Weighted clusters for the spin-1/2 Heisenberg model in a field on the Cairo pentagonal lattice with centred pentagons, J = (1, 1, 1, 1, 1), h = 0.8

Spins 1/2 sit on the infinite Cairo pentagonal lattice with centred pentagons. Its 2D cell has ten sites (A1, A2, B1 to B4, C1 to C4), and B3(0,−1) is B3 shifted by (0,−1) cells. Each cell's 30 bonds form five symmetry classes:
class 1, J₁ = 1: A1–B1, A1–B2, A1–B3(0,−1), A1–B4, A2–B1(1,1), A2–B2(1,0), A2–B3, A2–B4 (making a connected net)
class 2, J₂ = 1: B1–B4(−1,0), B2–B3 (making dimers)
class 3, J₃ = 1: A1–C1, A1–C2, A1–C3, A1–C4, A2–C1, A2–C2(0,1), A2–C3(1,1), A2–C4(1,0) (spokes, making a connected net)
class 4, J₄ = 1: B1–C3, B2–C4, B3–C2(0,1), B4–C1 (spokes, making dimers)
class 5, J₅ = 1: B1–C2(−1,0), B1–C4, B2–C1, B2–C3(0,1), B3–C1, B3–C3(0,1), B4–C2, B4–C4(1,0) (spokes, making squares)
H = Σ J Sᵢ·Sⱼ − h Σ Sᶻᵢ counts each bond once, with h = 0.8 and ħ = 1. Bound the ground-state energy per site, e.

Bounds are rounded outwards (lower ones down, upper ones up), and the levels in the term-by-term sum down. Unless stated otherwise, gaps and percentages come from the printed numbers.

Let c₁, c₂, c₃, c₄, c₅ be the means of ⟨S·S⟩ over each class and m(A), m(B), m(C) those of ⟨Sᶻ⟩ over each letter's sites. Then e = 0.8 c₁ + 0.2 c₂ + 0.8 c₃ + 0.4 c₄ + 0.8 c₅ − 0.16 m(A) − 0.32 m(B) − 0.32 m(C). Let each bond take the field 0.1 |J| from an A site, (2/15)|J| from a B site and 0.16 |J| from a C site. One bond splits by its total Sᶻ, with levels −0.25 ± √(0.5² + (1/60)²), 2/15, 11/30 in class 1; −0.75, 0.25, 7/60, 23/60 in class 2; −0.25 ± √0.2509, 0.12, 0.38 in class 3; −0.25 ± √(0.5² + (1/75)²), 31/300, 119/300 in classes 4 and 5. Term by term, e ≥ −(4/5) × 0.7503 − (1/5) × 0.75 − (4/5) × 0.7509 − (6/5) × 0.7502 = −2.2512.

Any state bounds e from above. These repeat a unit along the given cell vectors, perhaps with commuting or disjoint gates on top, so that interval arithmetic can evaluate them on the infinite lattice.
optimized unit | repeated by | e ≤
20 unentangled spins | (1,1) (1,−1) | −0.3961
20 spins with 60 commuting gates exp(−iθSᶻSᶻ), one a bond, in local axes | (1,1) (1,−1) | −0.5240
one 15-site and one 5-site cluster | (1,0) (0,2) | −0.5195
one 15-site and one 5-site cluster joined by four 4-site gates | (1,0) (0,2) | −0.5492

For Anderson's cluster bound, spread one cell's total couplings, 8 for c₁, 2 for c₂, 8 for c₃, 4 for c₄, 8 for c₅, −1.6 for m(A), −3.2 for m(B) and −3.2 for m(C), over the matching terms in a cluster, to make an operator W. Averaged over its symmetry copies, ⟨W⟩ = 10e in the ground state, so e ≥ λ/10 for its lowest eigenvalue λ. The weights can be tuned, and other terms added with weights that cancel over equivalent places, since neither changes that average. These are five of 38 clusters tried with tuned weights, each the best trade-off of bound and simplicity in its size range, except IV, picked as a weaker contrast:
I, a triangle with four of its ten neighbours: A1, B1, C3, B3(0,−1), B2(0,−1), A2(−1,−1), C4
II, B1 with its six neighbours and two further sites: B1, B4(−1,0), C3, C4, C2(−1,0), A1, A2(−1,−1), B2(0,−1), B3(0,−1)
III, a class-2 bond with its eight neighbours and two further sites: B1, B4(−1,0), C4, C2(−1,0), C3, C1(−1,0), B2, B3(−1,−1), A1, A1(−1,0), A2(−1,0), A2(−1,−1)
IV, B1 with its six neighbours and five further sites: B1, B4(−1,0), C3, C1(−1,0), C4, C2(−1,0), A1, A2(−1,−1), B2(0,−1), B3(0,−1), C2, C4(0,−1)
V, B1 with its six neighbours and seven further sites: B1, B4(−1,0), C3, C1(−1,0), C4, C2(−1,0), A1, A2(−1,−1), A1(−1,0), A2(−1,0), B2, B3(−1,−1), B2(0,−1), B3(0,−1)

The table has certified lower bounds on e, with the number of free weights in brackets. The gap is from a row's best bound to the best trial state's energy, relative to that energy's magnitude, 0.5492.
cluster | sites | bonds by class | equal weights | tuned weights | added pair terms | added three-site terms | gap | seconds
I | 7 | 4+1+3+1+3 | −0.8556 | −0.6958 (11) | −0.6950 (29) | −0.6899 (69) | 26% | 0.6
II | 9 | 4+2+4+1+6 | −0.8777 | −0.6622 (8) | −0.6588 (20) | −0.6507 (39) | 18% | 1
III | 12 | 8+1+8+4+4 | −0.7713 | −0.6428 (5) | −0.6383 (13) | −0.6332 (23) | 15% | 6
IV | 12 | 4+2+6+4+6 | −0.7608 | −0.6531 (13) | −0.6453 (43) | −0.6359 (130) | 16% | 30
V | 14 | 10+2+8+4+6 | −0.7171 | −0.6273 (18) | −0.6241 (66) | not run | 14% | 36
On V, tuned weights close 53% of the gap from −0.7171 and added pair terms 1.9%.

Number the sites of III from 1 to 12. Each row's terms share its weight evenly.
for | terms | equal weight | mean in a ground state of that W | tuned weight
c₁ | 1–9, 1–12, 2–10, 2–11 | 4 | −0.032 | 5.79
c₁ | 7–9, 7–11, 8–10, 8–12 | 4 | −0.418 | 2.21
c₂ | 1–2 | 2 | 0.224 | 2
c₃ | 3–9, 3–11, 4–10, 4–12 | 4 | −0.024 | 6.41
c₃ | 5–9, 5–12, 6–10, 6–11 | 4 | −0.414 | 1.59
c₄ | 1–5, 2–6 | 2 | −0.091 | 1.7
c₄ | 3–7, 4–8 | 2 | −0.084 | 2.3
c₅ | 1–3, 1–4, 2–3, 2–4 | 8 | −0.469 | 8
m(A) | 9, 10, 11, 12 | −1.6 | −0.319 | −1.6
m(B) | 1, 2 | −1.6 | 0.011 | −2.93
m(B) | 7, 8 | −1.6 | 0.310 | −0.27
m(C) | 3, 4 | −1.6 | 0.007 | −2.92
m(C) | 5, 6 | −1.6 | 0.311 | −0.28
Equal weights let c₃ be −0.414 on 5–9 but −0.024 on the equivalent 3–9. Tuning gives these two terms the weights 0.40 and 1.6, and both means become −0.281 in a mixture of the tuned W's lowest states. For total Sᶻ = −2, −1, 0, 1, 2, W's lowest levels are −5.6814, −6.2860, −6.4296, −6.4263, −6.0783, and no other sector goes below the least of them. With these rounded weights, interval Cholesky factorization proves W ≥ −6.4297, so e ≥ −0.6430. The table's −0.6428 comes from a separate certificate, with the weights tuned to seven decimals.

That optimum still tells apart operators that the lattice makes equivalent. Added terms equalize the sets (a), (b) and (c) in turn, each the best of up to four tried, using three of the eight further free weights.
set | added terms | mean just before its turn | weight
(a) | SˣSˣ + SʸSʸ on 9–11, 10–12 | 0.035 | −0.78
(a) | SˣSˣ + SʸSʸ on 9–12, 10–11 | 0.087 | 0.78
(b) | Sᶻ₉Sᶻ₁₁, Sᶻ₁₀Sᶻ₁₂ | 0.020 | −0.6
(b) | Sᶻ₉Sᶻ₁₂, Sᶻ₁₀Sᶻ₁₁ | 0.072 | 0.6
(c) | Sᶻ₁Sᶻ₅, Sᶻ₂Sᶻ₆ | −0.016 | 0.92
(c) | Sᶻ₃Sᶻ₇, Sᶻ₄Sᶻ₈ | −0.034 | −0.92
The 13 earlier weights are now 6.23, 1.77, 2, 5.94, 2.06, 1.64, 2.36, 8, −1.6, −3.05, −0.15, −2.67, −0.53. With this rounding, W ≥ −6.3862, so e ≥ −0.6387, a gain of 0.0043. With unrounded weights, the three steps bring 31%, 50% and 19% of the gain. The table's −0.6383 comes from a separate certificate, with all 13 free weights tuned to seven decimals.

The best lower bound is the table's entry for V with added pair terms, whose certificate isn't printed. So −0.6241 ≤ e ≤ −0.5492, which is 0.1531 to 0.2280 below the unentangled state's −0.3961. Diagonalizing 10 sites with periods (1,0) (0,1) gives an uncertified −0.5772.
uncertified mean | optimum of cluster V | best trial state | difference × coefficient in e
c₁ | −0.1982 | −0.0709 | 0.1018
c₂ | −0.2957 | −0.6368 | −0.0682
c₃ | −0.2575 | −0.3073 | −0.0398
c₄ | −0.1211 | −0.0587 | 0.0250
c₅ | −0.1161 | −0.0199 | 0.0770
m(A) | −0.1369 | −0.3151 | 0.0285
m(B) | 0.0332 | −0.0078 | 0.0131
m(C) | 0.2200 | 0.4153 | −0.0625
The last column adds up to 0.0749, which is cluster V's gap.

Retuning cluster III, without added terms, at other values of h gives these bounds, beside some of its uncertified means:
h | e ≥ | m(A) | m(B) | m(C)
0.2 | −0.6122 | −0.03 | 0.004 | 0.06
0.4 | −0.6185 | −0.06 | 0.01 | 0.13
0.6 | −0.6289 | −0.09 | 0.01 | 0.18
1 | −0.6611 | −0.14 | 0.03 | 0.33
1.2 | −0.6864 | −0.17 | 0.05 | 0.37
1.6 | −0.7434 | −0.23 | 0.13 | 0.39
Used as a trial state at another h, the original ground state has energy e + (−0.2 m(A) − 0.4 m(B) − 0.4 m(C))(h − 0.8), which can't be below that row's bound. Since e ≤ −0.5492, h = 1.6 gives 0.2 m(A) + 0.4 m(B) + 0.4 m(C) ≤ (−0.7434 + 0.5492)/(−0.8) ≤ 0.243 and h = 0.2 gives 0.2 m(A) + 0.4 m(B) + 0.4 m(C) ≥ (−0.6122 + 0.5492)/0.6 ≥ −0.105.